A lower bound worked in full for HNP⁻, (4e, 4o)

The model geometry is Cs, with these bond lengths in Å: P–N 1.65; N–H 1.04. Angle: H–N–P 108°. H is the Coulomb Hamiltonian of 4 electrons in the 4 natural orbitals of a ¹A′ CASSCF/cc-pVDZ solution, with 10 inner orbitals (8 a′, 2 a″) kept full.

Orbitals (Cs labels; main atomic weights):
1 (a′): σ(N–H); N 2p 51%, H 1s 38%
2 (a′): on P; P 3s 44%, P 3p 41%
3 (a″): π*(P–N); P 3p 50%, N 2p 19%, non-valence 31%
4 (a′): σ*(N–H); H 1s 55%, N 2p 32%

With E_pq = Σ_σ a†_pσ a_qσ, and leaving out the constant energy of the nuclei and inner orbitals, H = Σ h_pq E_pq + ½ Σ (pq|rs)(E_pq E_rs − δ_qr E_ps). The integrals below, rounded to whole millihartrees (mEh), define this finite model, whose lower bounds say nothing about the continuum. Those not related to them by permutation symmetry are zero.
h₁₁ = −1536, h₂₂ = −1221, h₃₃ = −844, h₄₄ = −732, h₁₂ = 100, h₁₄ = 68, h₂₄ = −33
(11|11) = 599, (22|22) = 466, (33|33) = 469, (44|44) = 734, (11|22) = 300, (11|33) = 292, (11|44) = 636, (22|33) = 439, (22|44) = 282, (33|44) = 273
(12|12) = 62, (13|13) = 12, (14|14) = 166, (23|23) = 91, (24|24) = 20, (34|34) = 4
(11|12) = −116, (11|14) = −31, (11|24) = 13, (12|14) = 3, (12|22) = 50, (12|24) = −3, (12|33) = 48, (12|44) = −137, (13|23) = 25, (13|34) = −3, (14|22) = −19, (14|24) = −55, (14|33) = −37, (14|44) = −26, (22|24) = 9, (23|34) = 1, (24|33) = 12, (24|44) = 13

Enclose its lowest singlet energy E by a trial state and a certificate short enough to check.

Energy bounds are rounded outwards (lower ones down, upper ones up), and floors on eigenvalues and the certificate's constant are rounded down. Gaps come from the printed energies.

The determinant Φ with occupations |2200⟩ has E₀ = 2h₁₁ + 2h₂₂ + (11|11) + (22|22) + 4(11|22) − 2(12|12) = −3373. These orthogonal functions have its spin:
E₄₁²Φ/2, with coupling to Φ (14|14) = 166, lies −2h₁₁ + 2h₄₄ − (11|11) + (44|44) − 4(11|22) + 4(22|44) + 2(12|12) − 2(24|24) = 1755 above it
E₃₂²Φ/2, with coupling to Φ (23|23) = 91, lies −2h₂₂ + 2h₃₃ − (22|22) + (33|33) − 4(11|22) + 4(11|33) + 2(12|12) − 2(13|13) = 825 above it
E₄₁E₄₂Φ, with squared norm 2 and coupling to Φ 2(14|24) = −110
E₃₁E₃₂Φ, with squared norm 2 and coupling to Φ 2(13|23) = 50
On Φ and these, H − E₀ has the lower triangle [0; 166, 1755; 91, 0, 825; −110, 138, 0, 3796; 50, 0, −110, 8, 2236]. The coefficients 1, −0.1, −0.11, 0.03, −0.03 give E ≤ −3373 − 31.4271/1.0257 ≤ −3403.63. Full CI, which is numerically exact, gives E ≤ −3404.633, so the correlation energy E₀ − E is 31.633 mEh.

On 4 electrons, H is a sum over pairs of K = (h + h′)/3 + v, where h and h′ act on the pair's two electrons and v is their repulsion. A singlet has on average 3 singlet and 3 triplet pairs. Each costs at least K's lowest eigenvalue for its spin (the D condition). The normalized pair 11 has 2×(−1536)/3 + 599 = −425.0, and 12 has (−1536 − 1221)/3 + 300 ± 62. Here are K's blocks, as rounded lower triangles, each with a floor on its eigenvalues that was proved by exact elimination.
Singlet 11, 12, 14, 22, 24, 33, 44: [−425.0; −116.9, −557.0; −11.8, 5.0, 46.0; 62.0, 117.9, −4.2, −348.0; 4.2, 0.7, −158.7, −2.8, −349.0; 12.0, 35.4, −4.2, 91.0, 1.4, −93.7; 166.0, −77.8, −4.7, 20.0, 2.8, 4.0, 246.0] ≥ −678.9
Singlet 13, 23, 34: [−489.3; 106.3, −158.3; −17.3, 2.0, −248.3] ≥ −521.7
Triplet 12, 14, 24: [−681.0; −1.0, −286.0; −6.7, −48.7, −389.0] ≥ −681.2
Triplet 13, 23, 34: [−513.3; 56.3, −340.3; 11.3, 0, −256.3] ≥ −530.5
So E ≥ −3×678.9 − 3×681.2 = −4080.3, a gap of 2136% of the correlation energy.

Holes give the Q condition. The full shell has the Fock elements F₁₁ = −1536 + 599 + 2×300 − 62 + 2×292 − 12 + 2×636 − 166 = 1279, F₂₂ = −1221 + 466 + 2×300 − 62 + 2×439 − 91 + 2×282 − 20 = 1114, F₃₃ = −844 + 469 + 2×292 − 12 + 2×439 − 91 + 2×273 − 4 = 1526, F₄₄ = −732 + 734 + 2×636 − 166 + 2×282 − 20 + 2×273 − 4 = 2194, F₁₂ = −114, F₁₄ = −95 and F₂₄ = 35, and the energy tr(h + F) = 1780. Its 4 holes have −F for h and the same repulsion, and form 3 singlet and 3 triplet pairs.
Singlet 11, 12, 14, 22, 24, 33, 44: [−253.7; −110.3, −435.7; 0.9, 4.3, −355.7; 62.0, 124.5, −4.2, −276.7; 4.2, 9.7, −154.0, −3.8, −800.7; 12.0, 35.4, −4.2, 91.0, 1.4, −548.3; 166.0, −77.8, 8.0, 20.0, 1.9, 4.0, −728.7] ≥ −849.7
Singlet 13, 23, 34: [−631.0; 111.0, −350.0; −8.3, 1.3, −963.0] ≥ −963.3
Triplet 12, 14, 24: [−559.7; −1.7, −687.7; −15.7, −44.0, −840.7] ≥ −853.3
Triplet 13, 23, 34: [−655.0; 61.0, −532.0; 2.3, 0.7, −971.0] ≥ −971.1
So E ≥ 1780 − 3×963.3 − 3×971.1 = −4023.2, a gap of 1955%.

Subtracting squares first does better. Let γ_pq = ⟨E_pq⟩ and Γ_pq,rs = Σ_στ ⟨a†_pσ a†_qτ a_sτ a_rσ⟩ = Γ_qp,sr = Γ_rs,pq in a real state, so that ⟨H⟩ = Σ h_pq γ_pq + ½ Σ (pr|qs) Γ_pq,rs. ‖B‖² is ⟨B†B⟩ summed over any spin components, P†_pq = a†_p↑a†_q↓ + a†_q↑a†_p↓ (one term if p = q), T†_pq creates a normalized triplet pair, and σ_pq = a†_p σ a_q with Pauli's matrices.
s₁ = ‖P†₂₂ + 0.3P†₁₂ + 0.14P†₃₃‖² = 1.1996 − 0.09γ₁₁ − 1.09γ₂₂ − 0.0196γ₃₃ − 0.6γ₁₂ + 0.09Γ₁₂,₁₂ + 0.09Γ₁₂,₂₁ + 0.5Γ₂₂,₂₂ + 0.0098Γ₃₃,₃₃ + 0.6Γ₁₂,₂₂ + 0.084Γ₁₂,₃₃ + 0.14Γ₂₂,₃₃
s₂ = ‖P†₁₁ − 0.47P†₁₂ + 0.13P†₄₄ − 0.06P†₁₄‖² = 1.4659 − 1.2245γ₁₁ − 0.2209γ₂₂ − 0.0205γ₄₄ + 0.94γ₁₂ + 0.1356γ₁₄ − 0.0564γ₂₄ + 0.5Γ₁₁,₁₁ + 0.2209Γ₁₂,₁₂ + 0.2209Γ₁₂,₂₁ + 0.0036Γ₁₄,₁₄ + 0.0036Γ₁₄,₄₁ + 0.00845Γ₄₄,₄₄ − 0.94Γ₁₁,₁₂ − 0.12Γ₁₁,₁₄ + 0.13Γ₁₁,₄₄ + 0.0564Γ₁₂,₁₄ + 0.0564Γ₁₂,₄₁ − 0.1222Γ₁₂,₄₄ − 0.0156Γ₁₄,₄₄
s₃ = ‖P†₂₂ + 0.62P†₁₁ + 0.12P†₃₃ + 0.07P†₄₄‖² = 1.4037 − 0.3844γ₁₁ − γ₂₂ − 0.0144γ₃₃ − 0.0049γ₄₄ + 0.1922Γ₁₁,₁₁ + 0.5Γ₂₂,₂₂ + 0.0072Γ₃₃,₃₃ + 0.00245Γ₄₄,₄₄ + 0.62Γ₁₁,₂₂ + 0.0744Γ₁₁,₃₃ + 0.0434Γ₁₁,₄₄ + 0.12Γ₂₂,₃₃ + 0.07Γ₂₂,₄₄ + 0.0084Γ₃₃,₄₄
s₄ = ‖T†₁₄ + 0.18T†₁₂ + 0.09T†₂₄‖² = 3.1215 − 1.5486γ₁₁ − 0.06075γ₂₂ − 1.51215γ₄₄ − 0.27γ₁₂ + 0.0486γ₁₄ − 0.54γ₂₄ + 0.0162Γ₁₂,₁₂ − 0.0162Γ₁₂,₂₁ + 0.5Γ₁₄,₁₄ − 0.5Γ₁₄,₄₁ + 0.00405Γ₂₄,₂₄ − 0.00405Γ₂₄,₄₂ + 0.18Γ₁₂,₁₄ + 0.0162Γ₁₂,₂₄ − 0.18Γ₁₂,₄₁ − 0.0162Γ₁₂,₄₂ + 0.09Γ₁₄,₂₄ − 0.09Γ₁₄,₄₂
s₅ = ‖σ₄₄‖² = 3γ₄₄ − 3Γ₄₄,₄₄
s₆ = ‖P†₁₄ + 0.64P†₁₂ + 0.36P†₁₁ − 0.02P†₄₄‖² = 2.9492 − 1.5392γ₁₁ − 0.4096γ₂₂ − 1.0004γ₄₄ − 0.4608γ₁₂ − 0.68γ₁₄ − 1.28γ₂₄ + 0.0648Γ₁₁,₁₁ + 0.4096Γ₁₂,₁₂ + 0.4096Γ₁₂,₂₁ + Γ₁₄,₁₄ + Γ₁₄,₄₁ + 0.0002Γ₄₄,₄₄ + 0.4608Γ₁₁,₁₂ + 0.72Γ₁₁,₁₄ − 0.0072Γ₁₁,₄₄ + 1.28Γ₁₂,₁₄ + 1.28Γ₁₂,₄₁ − 0.0256Γ₁₂,₄₄ − 0.04Γ₁₄,₄₄
s₇ = ‖T†₁₂ − 0.73T†₂₄ − 0.11T†₁₄‖² = 4.635 − 1.51815γ₁₁ − 2.29935γ₂₂ − 0.8175γ₄₄ − 0.2409γ₁₂ − 2.19γ₁₄ + 0.33γ₂₄ + 0.5Γ₁₂,₁₂ − 0.5Γ₁₂,₂₁ + 0.00605Γ₁₄,₁₄ − 0.00605Γ₁₄,₄₁ + 0.26645Γ₂₄,₂₄ − 0.26645Γ₂₄,₄₂ − 0.11Γ₁₂,₁₄ − 0.73Γ₁₂,₂₄ + 0.11Γ₁₂,₄₁ + 0.73Γ₁₂,₄₂ + 0.0803Γ₁₄,₂₄ − 0.0803Γ₁₄,₄₂
s₈ = ‖E₁₄ − 0.28E₃₃ + 0.1E₄₁‖² = 0.01γ₁₁ + 0.0784γ₃₃ + γ₄₄ + 1.01Γ₁₄,₄₁ + 0.0784Γ₃₃,₃₃ + 0.2Γ₁₁,₄₄ − 0.616Γ₁₃,₄₃
s₉ = ‖E₁₄ + 0.97E₂₁‖² = 0.9409γ₁₁ + γ₄₄ + 0.9409Γ₁₂,₂₁ + Γ₁₄,₄₁ + 1.94Γ₁₁,₂₄

In ⟨H⟩ − 301.2s₁ − 152s₂ − 97s₃ − 20.1s₄ − 170.7s₅ − 6s₆ − 12s₇ − 35s₈ − 2s₉, these coefficients change:
constant: −1.1996×301.2 − 1.4659×152 − 1.4037×97 − 3.1215×20.1 − 2.9492×6 − 4.635×12 ≥ −856.36
γ₁₁: −1536 + 0.09×301.2 + 1.2245×152 + 0.3844×97 + 1.5486×20.1 + 1.5392×6 + 1.51815×12 − 0.01×35 − 0.9409×2 ≈ −1229.13
γ₂₂: −1221 + 1.09×301.2 + 0.2209×152 + 97 + 0.06075×20.1 + 0.4096×6 + 2.29935×12 ≈ −730.84
γ₃₃: −844 + 0.0196×301.2 + 0.0144×97 − 0.0784×35 ≈ −839.44
γ₄₄: −732 + 0.0205×152 + 0.0049×97 + 1.51215×20.1 − 3×170.7 + 1.0004×6 + 0.8175×12 − 35 − 2 ≈ −1231.3
γ₁₂: 200 + 0.6×301.2 − 0.94×152 + 0.27×20.1 + 0.4608×6 + 0.2409×12 ≈ 248.92
γ₁₄: 136 − 0.1356×152 − 0.0486×20.1 + 0.68×6 + 2.19×12 ≈ 144.77
γ₂₄: −66 + 0.0564×152 + 0.54×20.1 + 1.28×6 − 0.33×12 ≈ −42.85
Γ₁₁,₁₁: 299.5 − 0.5×152 − 0.1922×97 − 0.0648×6 ≈ 204.47
Γ₁₂,₁₂: 300 − 0.09×301.2 − 0.2209×152 − 0.0162×20.1 − 0.4096×6 − 0.5×12 ≈ 230.53
Γ₁₂,₂₁: 62 − 0.09×301.2 − 0.2209×152 + 0.0162×20.1 − 0.4096×6 + 0.5×12 − 0.9409×2 ≈ 3.3
Γ₁₄,₁₄: 636 − 0.0036×152 − 0.5×20.1 − 6 − 0.00605×12 ≈ 619.33
Γ₁₄,₄₁: 166 − 0.0036×152 + 0.5×20.1 − 6 + 0.00605×12 − 1.01×35 − 2 ≈ 132.23
Γ₂₂,₂₂: 233 − 0.5×301.2 − 0.5×97 = 33.9
Γ₂₄,₂₄: 282 − 0.00405×20.1 − 0.26645×12 ≈ 278.72
Γ₂₄,₄₂: 20 + 0.00405×20.1 + 0.26645×12 ≈ 23.28
Γ₃₃,₃₃: 234.5 − 0.0098×301.2 − 0.0072×97 − 0.0784×35 ≈ 228.11
Γ₄₄,₄₄: 367 − 0.00845×152 − 0.00245×97 + 3×170.7 − 0.0002×6 ≈ 877.58
Γ₁₁,₁₂: −232 + 0.94×152 − 0.4608×6 ≈ −91.88
Γ₁₁,₁₄: −62 + 0.12×152 − 0.72×6 = −48.08
Γ₁₁,₂₂: 62 − 0.62×97 = 1.86
Γ₁₁,₂₄: 6 − 1.94×2 = 2.12
Γ₁₁,₃₃: 12 − 0.0744×97 ≈ 4.78
Γ₁₁,₄₄: 166 − 0.13×152 − 0.0434×97 + 0.0072×6 − 0.2×35 ≈ 135.07
Γ₁₂,₁₄: 26 − 0.0564×152 − 0.18×20.1 − 1.28×6 + 0.11×12 ≈ 7.45
Γ₁₂,₂₂: 100 − 0.6×301.2 = −80.72
Γ₁₂,₂₄: −6 − 0.0162×20.1 + 0.73×12 ≈ 2.43
Γ₁₂,₃₃: 50 − 0.084×301.2 ≈ 24.7
Γ₁₂,₄₁: 6 − 0.0564×152 + 0.18×20.1 − 1.28×6 − 0.11×12 ≈ −7.95
Γ₁₂,₄₂: −38 + 0.0162×20.1 − 0.73×12 ≈ −46.43
Γ₁₂,₄₄: −110 + 0.1222×152 + 0.0256×6 ≈ −91.27
Γ₁₃,₄₃: −74 + 0.616×35 = −52.44
Γ₁₄,₂₄: −274 − 0.09×20.1 − 0.0803×12 ≈ −276.77
Γ₁₄,₄₂: −110 + 0.09×20.1 + 0.0803×12 ≈ −107.23
Γ₁₄,₄₄: −52 + 0.0156×152 + 0.04×6 ≈ −49.39
Γ₂₂,₃₃: 91 − 0.14×301.2 − 0.12×97 ≈ 37.19
Γ₂₂,₄₄: 20 − 0.07×97 = 13.21
Γ₃₃,₄₄: 4 − 0.0084×97 ≈ 3.19
Sharing each, unrounded, among its equal moments gives new integrals, and a new K.
Singlet 11, 12, 14, 22, 24, 33, 44: [−410.49; −6.30, −419.49; 0.13, −7.40, −68.59; 1.86, 1.59, −4.24, −419.43; 1.50, 2.13, −150.51, 2.63, −352.05; 4.78, 17.46, −4.24, 37.19, 1.41, −103.42; 135.07, −64.54, −0.80, 13.21, 8.28, 3.19, 934.29] ≥ −424.08
Singlet 13, 23, 34: [−385.53; 114.49, 6.57; −5.09, 5.86, −413.25] ≥ −421.55
Triplet 12, 14, 24: [−426.10; 0.56, −333.04; 0.31, −43.29, −398.61] ≥ −426.15
Triplet 13, 23, 34: [−409.53; 64.49, −175.43; −0.91, −3.86, −421.25] ≥ −426.13
So E ≥ −856.36 − 3×424.08 − 3×426.15 = −3407.05, a gap of 7.6%, and with the short trial state −3407.05 ≤ E ≤ −3403.63.

What each square buys, with the weights optimized afresh each time:
square | E ≥ with those up to it | E ≥ with all but it
s₁ | −3650 | −3593.1
s₂ | −3553.1 | −3572.3
s₃ | −3469.0 | −3523.3
s₄ | −3434.0 | −3423.5
s₅ | −3414.0 | −3427.9
s₆ | −3411.8 | −3409.1
s₇ | −3408.8 | −3409.2
s₈ | −3407.4 | −3408.8
s₉ | −3406.8 | −3407.4

A semidefinite program over all squares of aa, a†a† and a†a (DQG) certifies −3404.658 (a gap of 0.079%, in 0.03 s). Adding T1 and T2′, the sums of two squares of cubic operators whose three-electron terms cancel, gives −3404.634 (exact but for rounding).